Is the CCSD density matrix that of any state? CP⁻ at 2.7 Å, (10e, 8o)

The bond is stretched from 1.60 to 2.7 Å. H is the Coulomb Hamiltonian of 10 electrons in the 8 natural orbitals of a ¹A₁ CASSCF/def2-SVP solution, with 6 inner orbitals (4 a₁, 1 b₁, 1 b₂) kept full. This finite model is defined by its integrals in double precision, and its lower bounds say nothing about the continuum.

Orbitals (C2v labels; main atomic weights):
1 (a₁): P 3sσ
2 (a₁): C 2sσ
3 (a₁): σ; P 3p 61%, C 2p 36%
4 (b₁), 5 (b₂): π; P 3p 60%, C 2p 39%
6 (b₁), 7 (b₂): π*; C 2p 59%, P 3p 40%
8 (a₁): σ*; C 2p 61%, P 3p 33%

The determinant Φ with occupations |22222000⟩ lies at −378.0175 hartree. E is H's lowest singlet eigenvalue, in millihartree (mEh) from there, and −E will be called the correlation energy. Which positivity conditions do the CCSD moments break, and does that take the CCSD energy below E?

Energy bounds are rounded outwards (lower ones down, upper ones up), and the Hartree–Fock, MP2, CCSD and CCSD(T) energies towards E. The bounds' gaps, and the percentages that follow, come from the printed numbers.

⟨H⟩ is linear in the one- and two-electron density matrices (the moments), so its minimum under conditions that every state obeys is a lower bound, here certified in interval arithmetic. The minimizing moments are called the optimum. With annihilators a, occupations n = a†a and their total N, ⟨B†B⟩ ≥ 0 for any linear combination B of monomials aa (D), a†a† (Q) or a†a (G). For aaa (T1) or a†aa (T2), the three-electron terms cancel in ⟨B†B + BB†⟩ ≥ 0. The moments are spin-invariant, and obey the sum rules ⟨X(N − 10)⟩ = ⟨XS_z⟩ = 0 for X = 1 or a†a.

Full CI (328 ¹A₁ functions) gives a state Ψ with the leading weights |22222000⟩ 0.460, |22211110⟩ 0.119, |22202200⟩ 0.112, |22220020⟩ 0.112, |22112101⟩ 0.034, |22121011⟩ 0.034. Ψ proves E ≤ −280.93 and is numerically exact, so a lower bound's gap to that is its own slack. MP2, CCSD (iterated from the CISD amplitudes) and CCSD(T) are floating-point values for the same H, on the restricted Hartree–Fock solution that Φ relaxes to. Its HOMO–LUMO gap is 0.24 hartree. In mEh from Φ, it lies at −49.79, MP2 at −152.94, CCSD at −248.91 and CCSD(T) at −318.08.

The CCSD moments are symmetrized matrix elements between its left (Λ) and right states. They obey the sum rules and give its energy, but since the two states differ, squares need not be positive. Like the optima, they are uncertified. In this selection, n with no arrow counts both spins, and S is an orbital's spin.
rounded mean of | Ψ | CCSD | DQG+T1+T2 | DQG
n₁ | 1.998 | 1.999 | 1.997 | 1.995
n₂ | 1.984 | 1.985 | 1.981 | 1.967
n₃ | 1.802 | 1.786 | 1.728 | 1.758
n₄ | 1.470 | 1.569 | 1.483 | 1.462
n₅ | 1.470 | 1.918 | 1.483 | 1.462
n₆ | 0.535 | 0.431 | 0.525 | 0.554
n₇ | 0.535 | 0.087 | 0.525 | 0.554
n₈ | 0.208 | 0.225 | 0.278 | 0.249
a†₆↑a†₆↓a₄↓a₄↑ | −0.329 | −0.346 | −0.303 | −0.305
a†₈↑a†₈↓a₃↓a₃↑ | −0.196 | −0.250 | −0.222 | −0.231
a†₈↑a†₈↓a₂↓a₂↑ | −0.051 | −0.027 | −0.043 | −0.073
S₄·S₅ | −0.082 | −0.046 | −0.076 | −0.109
S₄·S₇ | −0.040 | 0.016 | −0.033 | −0.078

An eigenvalue is the least value of a condition's mean square over B with coefficients of norm 1. For the CCSD moments:
condition | eigenvalue | its operator B
D | −0.039 | 0.87 a₈↓a₈↑ − 0.29 a₆↓a₆↑ + 0.25 a₃↓a₃↑ − 0.24 a₇↓a₇↑ − 0.15 a₄↓a₄↑ + …
Q | −0.043 | 0.88 a†₃↑a†₃↓ + 0.25 a†₈↑a†₈↓ − 0.21 a†₄↑a†₄↓ − 0.18 a†₅↑a†₇↓ + 0.18 a†₅↓a†₇↑ + …
G | −0.16 | 0.47 a†₃↑a₈↑ + 0.47 a†₃↓a₈↓ − 0.38 a†₅↑a₇↑ − 0.38 a†₅↓a₇↓ + 0.19 n₆↑ + …
T1 | −0.069 | 0.65 a₇↑a₃↓a₃↑ − 0.47 a₈↓a₈↑a₅↑ + 0.37 a₈↑a₇↑a₃↓ − 0.35 a₈↓a₇↑a₃↑ + 0.16 a₈↓a₈↑a₇↑ + …
T2 | −0.19 | 0.44 a†₃↓a₈↓a₅↑ + 0.38 a†₃↑a₈↑a₅↑ + 0.32 n₇↑a₅↑ − 0.29 a†₅↓a₇↓a₅↑ − 0.23 a†₈↓a₇↑a₃↓ + …

CCSD violates D, for example on orbitals 6, 7 [π*]. For B = a₇↑a₆↑, B†B = n₆↑n₇↑ has the mean 0.060 in Ψ, but −0.025 in CCSD.

CCSD violates Q, for example on orbitals 3 [σ] and 8 [σ*]. Take B₁ = a†₈↑a†₈↓ and B₂ = a†₃↑a†₃↓.
rounded mean of | Ψ | CCSD
B₁†B₁ = (1−n₈↑)(1−n₈↓) = 1 − n₈↑ − n₈↓ + n₈↑n₈↓ | 0.844 | 0.818
B₂†B₂ = (1−n₃↑)(1−n₃↓) = 1 − n₃↑ − n₃↓ + n₃↑n₃↓ | 0.047 | 0.038
B₁†B₂ = a₈↓a₈↑a†₃↑a†₃↓ = a†₃↑a†₃↓a₈↓a₈↑ | −0.196 | −0.250
In the last column the cross term's size exceeds the Cauchy–Schwarz limit √(0.818×0.038) = 0.176. For B = B₁ + 3B₂, ⟨B†B⟩ = 0.818 + 9×0.038 − 6×0.250 = −0.340, against 0.091 in Ψ.

CCSD violates G, for example on orbitals 3 [σ], 5 [π], 7 [π*] and 8 [σ*]. Take B₁ = a†₃↑a₈↑ and B₂ = a†₅↑a₇↑.
rounded mean of | Ψ | CCSD
B₁†B₁ = (1−n₃↑)n₈↑ = n₈↑ − n₃↑n₈↑ | 0.077 | 0.076
B₂†B₂ = (1−n₅↑)n₇↑ = n₇↑ − n₅↑n₇↑ | 0.213 | 0.016
B₁†B₂ = a†₈↑a₃↑a†₅↑a₇↑ = −a†₅↑a†₈↑a₇↑a₃↑ | 0.076 | 0.073
In the last column the cross term's size exceeds the Cauchy–Schwarz limit √(0.076×0.016) = 0.035. For B = B₁ − B₂, ⟨B†B⟩ = 0.076 + 0.016 − 2×0.073 = −0.054, against 0.138 in Ψ.

CCSD violates T1, for example on orbitals 1 [P 3sσ] and 6, 7 [π*]. For B = a₇↑a₆↑a₁↓ (braces are anticommutators), {B†, B} = n₁↓n₆↑n₇↑ + (1−n₁↓)(1−n₆↑)(1−n₇↑) = 1 − n₁↓ − n₆↑ − n₇↑ + n₁↓n₆↑ + n₁↓n₇↑ + n₆↑n₇↑ has the mean 0.061 in Ψ, but −0.025 in CCSD.

CCSD violates T2, for example on orbitals 3 [σ], 5 [π], 7 [π*] and 8 [σ*]. Take B₁ = a†₃↓a₈↓a₅↑ and B₂ = a†₅↓a₇↓a₅↑.
rounded mean of | Ψ | CCSD
{B₁†, B₁} = (1−n₃↓)n₅↑n₈↓ + n₃↓(1−n₅↑)(1−n₈↓) = n₃↓ − n₃↓n₅↑ − n₃↓n₈↓ + n₅↑n₈↓ | 0.256 | 0.052
{B₂†, B₂} = n₅↑(1−n₅↓)n₇↓ + (1−n₅↑)n₅↓(1−n₇↓) | 0.074 | 0.014
{B₁†, B₂} = −[n₅↑ + (1−n₅↑)]a†₅↓a†₈↓a₇↓a₃↓ = −a†₅↓a†₈↓a₇↓a₃↓ | 0.076 | 0.073
In the last column the cross term's size exceeds the Cauchy–Schwarz limit √(0.052×0.014) = 0.027. For B = B₁ − B₂, ⟨B†B + BB†⟩ = 0.052 + 0.014 − 2×0.073 = −0.080, against 0.178 in Ψ.

The lower bounds L are:
conditions | L | gap over −E | seconds
DQ | −1509.79 | 437% | 0.1
DQG | −304.41 | 8.4% | 0.2
DQG+T1 | −301.20 | 7.2% | 0.4
DQG+T1+T2 | −290.09 | 3.3% | 2.3
Each comes with an identity ⟨H⟩ − L = a sum of squares, which holds for any moments that obey the sum rules. Split by condition, the certificates found give, in mEh:
certificate | moments | D | Q | G | T1 | T2 | rounding | ⟨H⟩ − L
DQ | Ψ | 93.19 | 1135.66 | – | – | – | 0.01 | 1228.86
DQ | CCSD | 87.65 | 1173.22 | – | – | – | 0.01 | 1260.88
DQG | Ψ | 0.06 | 5.47 | 17.94 | – | – | 0.01 | 23.48
DQG | CCSD | 0.50 | 16.14 | 38.87 | – | – | −0.01 | 55.50
DQG+T1 | Ψ | 0.00 | 3.55 | 14.44 | 2.28 | – | 0.00 | 20.27
DQG+T1 | CCSD | 0.00 | 12.18 | 37.39 | 2.72 | – | 0.00 | 52.29
DQG+T1+T2 | Ψ | 0.00 | 0.70 | 0.44 | 0.03 | 7.98 | 0.01 | 9.16
DQG+T1+T2 | CCSD | 0.00 | 7.31 | 1.20 | 0.28 | 32.39 | 0.00 | 41.18

CCSD is at least 32.02 mEh above E (about 11% of −E), although no state has its moments. DQG already shows that CCSD(T) is below E, and DQG+T1+T2 puts it at least 27.99 mEh below (about 10% of −E). MP2 is at least 127.99 mEh above E (about 46% of −E).